Two protons and five neutrons in the 0d5/2 shell with a quadrupole force: bounds on the lowest T = 3/2 level

Two protons and five neutrons occupy one j = 5/2 orbit, a finite basis of 12 states. In MeV,
H = −n₀ − 0.66 n₁ − 0.1 n₂ + 0.41 n₃ + 0.5 n₄ − 0.36 n₅,
where n_J counts the pairs of angular momentum J = 0, …, 5 (isospin 1 for even J, 0 for odd). The pair energies are those of a pure quadrupole–quadrupole attraction, rounded. Bound E, the lowest of the eleven levels with isospin T = 3/2 and any total spin I.

Bounds are rounded outwards (lower ones down, upper ones up), and the certificate's collected terms down. Gaps and percentages come from the printed numbers.

⟨H⟩ depends only on the mean n_J ≥ 0, so minimizing it under any conditions that every state obeys bounds E from below. There are 7·6/2 = 21 pairs, so E ≥ 21·(−1) = −21. Written as a sum over pairs, T² fixes Y = n₀ + n₂ + n₄ at T(T + 1)/2 + 3·7·5/8 = 15. These sum rules give −18.96, at n₀ = 15 and n₁ = 6.

The square of the rank-k multipole operator (k = 1, …, 5) can't be negative. Recoupled into pairs, it is G_k = 7 + 2 Σ R_k(J) n_J ≥ 0, with R_k(J) = −6(−1)^J{5/2 5/2 J; 5/2 5/2 k} (a 6j symbol). The isovector one (k ≥ 1) is G′_k = 21 + 2 (Σ_(J even) − 3 Σ_(J odd)) R_k(J) n_J ≥ 0. The five holes form pairs too. In a channel of w = 2J + 1 (singlet) or 3(2J + 1) (triplet) states, reordering the operators counts h_J = n_J + w(1 − 2·7/12) ≥ 0 of them, so n₀ ≥ 1/2, n₁ ≥ 1/2, n₂ ≥ 5/2, n₃ ≥ 7/6, n₄ ≥ 9/2 and n₅ ≥ 11/6. The SO(5) quasi-spin Casimir gives n₀ = [(7 − v)(11 − v)/4 + t(t + 1) − 15/4]/6 at seniority v and reduced isospin t. State counting allows (v, t) = (1, 1/2), (3, 3/2) and (3, 1/2), with n₀ = 2, 4/3 and 5/6, so 5/6 ≤ n₀ ≤ 2.

Of these 18 inequalities the minimum violates nine. Each step imposes the violated one that raises the bound most. Only the closest runners-up are named, and bounds come from the unrounded minima.
1. Imposing n₀ ≤ 2 gives E ≥ −7.26, at n₀ = 2, n₁ = 6 and n₂ = 13. In its place, G₁ (which was −34) would give −7.70, G₅ (which was −14) would give −8.86 and G₃ (which was −27) would give −10.45.
2. G₁ = 7 − (70 n₀ + 62 n₁ + 46 n₂ + 22 n₃ − 10 n₄ − 50 n₅)/35 is −173/7 there. Imposing G₁ ≥ 0 gives E ≥ −3.40, at n₀ = 2, n₂ = 535/56, n₄ = 193/56 and n₅ = 6. In its place, G₄ (which was −3.7) would give −3.93, n₄ ≥ 9/2 would give −4.56 and G′₅ (which was −18) would give −6.00.
3. Imposing n₃ ≥ 7/6 gives E ≥ −1.60, at n₀ = 2, n₂ = 451/56, n₃ = 7/6, n₄ = 277/56 and n₅ = 29/6. In its place, G′₁ (which was −20) would give −1.97.
4. G₅ = 7 − (462 n₀ − 330 n₁ + 165 n₂ − 55 n₃ + 11 n₄ − n₅)/231 is −2.69 there. Imposing G₅ ≥ 0 gives E ≥ −0.72, at n₀ = 2, n₁ ≈ 0.975, n₂ ≈ 6.10, n₃ = 7/6, n₄ ≈ 6.90 and n₅ ≈ 3.86. In its place, G′₁ (which was −11) would give −0.85.
Now all 18 hold. For a certificate, subtract the conditions with rounded multipliers, collect terms, and give all 21 pairs the lowest coefficient:
H ≥ H − 0.3165 (2 − n₀) − 0.239 G₁ − 1.185 h₃ − 0.3264 G₅ − 1.15 (Y − 15)
≥ 14.0417 − 0.7027 n₀ − 0.7030 n₁ − 0.7028 n₂ − 0.7025 n₃ − 0.7028 n₄ − 0.7029 n₅
≥ 14.0417 − 21·0.7030 ≥ −0.73. The unrounded certificate, which isn't printed, proves the stronger −0.72.
Leaving out one group at a time, the linear program falls to −2.56 without the odd-rank G_k, to −1.97 without the hole pairs and to −0.91 without seniority, and can spare the G′_k or the even-rank G_k.

Trial states in this sector bound E from above. The one of seniority 1, with n_J ≈ 2.00, 0.86, 4.64, 2.00, 8.36, 3.14, gives E ≤ 0.84. The best T = 3/2 vector in 12 determinants (7 ms), with n_J ≈ 1.77, 1.11, 5.09, 1.52, 8.14, 3.38, gives E ≤ 0.47. The best vector's excess of 1.20 MeV over −0.73 comes from the certificate's terms (multiplier times value in the unrounded state), led by 0.3264·1.40 for G₅ (38%), 1.185·0.349 for h₃ (34%), 0.239·1.00 for G₁ (20%) and 0.3165·0.233 for (2 − n₀) (6%). The other 2% is rounding and smaller terms.

For O of the form a†a†a† (T1) or a†a†a (T2), the three-body terms of O†O + OO† ≥ 0 cancel, which leaves 25 matrix conditions on the n_J, of size ≤ 6. Step 4 violates four, above all T2 at rank 7/2 and isospin 1/2. That one implies −88 n₀ + 219 n₁ − 39 n₂ + 172 n₃ + 23 n₄ − 70 n₅ ≥ 0, where step 4 has −111, and this cut alone gives −0.48. With all 25, a minimum (uncertified) has n_J ≈ 2.00, 1.28, 5.50, 1.17, 7.50, 3.56.
conditions | E ≥ | gap | time
sum rules | −18.96 | 1178% | <1 ms
linear program | −0.72 | 72% | <1 ms
+ T1 | −0.61 | 65% | 10 ms
+ T2 | −0.45 | 56% | 30 ms
Gaps to the upper bound are shares of the 1.65 MeV of binding below 2.12, the mean energy of all T = 3/2 states. So −0.45 ≤ E ≤ 0.47 MeV, with the lower bound from the T2 row, whose own certificate isn't printed.

At fixed I, Σ J(J + 1) n_J is fixed too, and each spin gets its own two lower bounds and upper bound.
I | levels | linear program | + T1, T2 | E ≤
1/2 | 1 | 0.28 | 0.89 | 1.31
3/2 | 2 | −0.29 | 0.13 | 1.66
5/2 | 2 | −0.48 | −0.14 | 0.47
7/2 | 2 | 0.45 | 1.04 | 1.77
9/2 | 2 | 0.44 | 0.78 | 1.34
11/2 | 1 | 1.15 | 1.61 | 2.21
13/2 | 1 | 1.69 | 2.17 | 2.77
The lowest T = 3/2 level lies at or below 0.47. Run on all 7 possible spins, the linear program leaves I ≤ 9/2 for it, the least bound among the rest being 1.15 at I = 11/2. Adding T1 and T2 leaves I = 3/2 or 5/2, the least bound among the rest being 0.78 at I = 9/2. The least of all the spins' bounds, at I = 5/2, sharpens the result to E ≥ −0.14 MeV.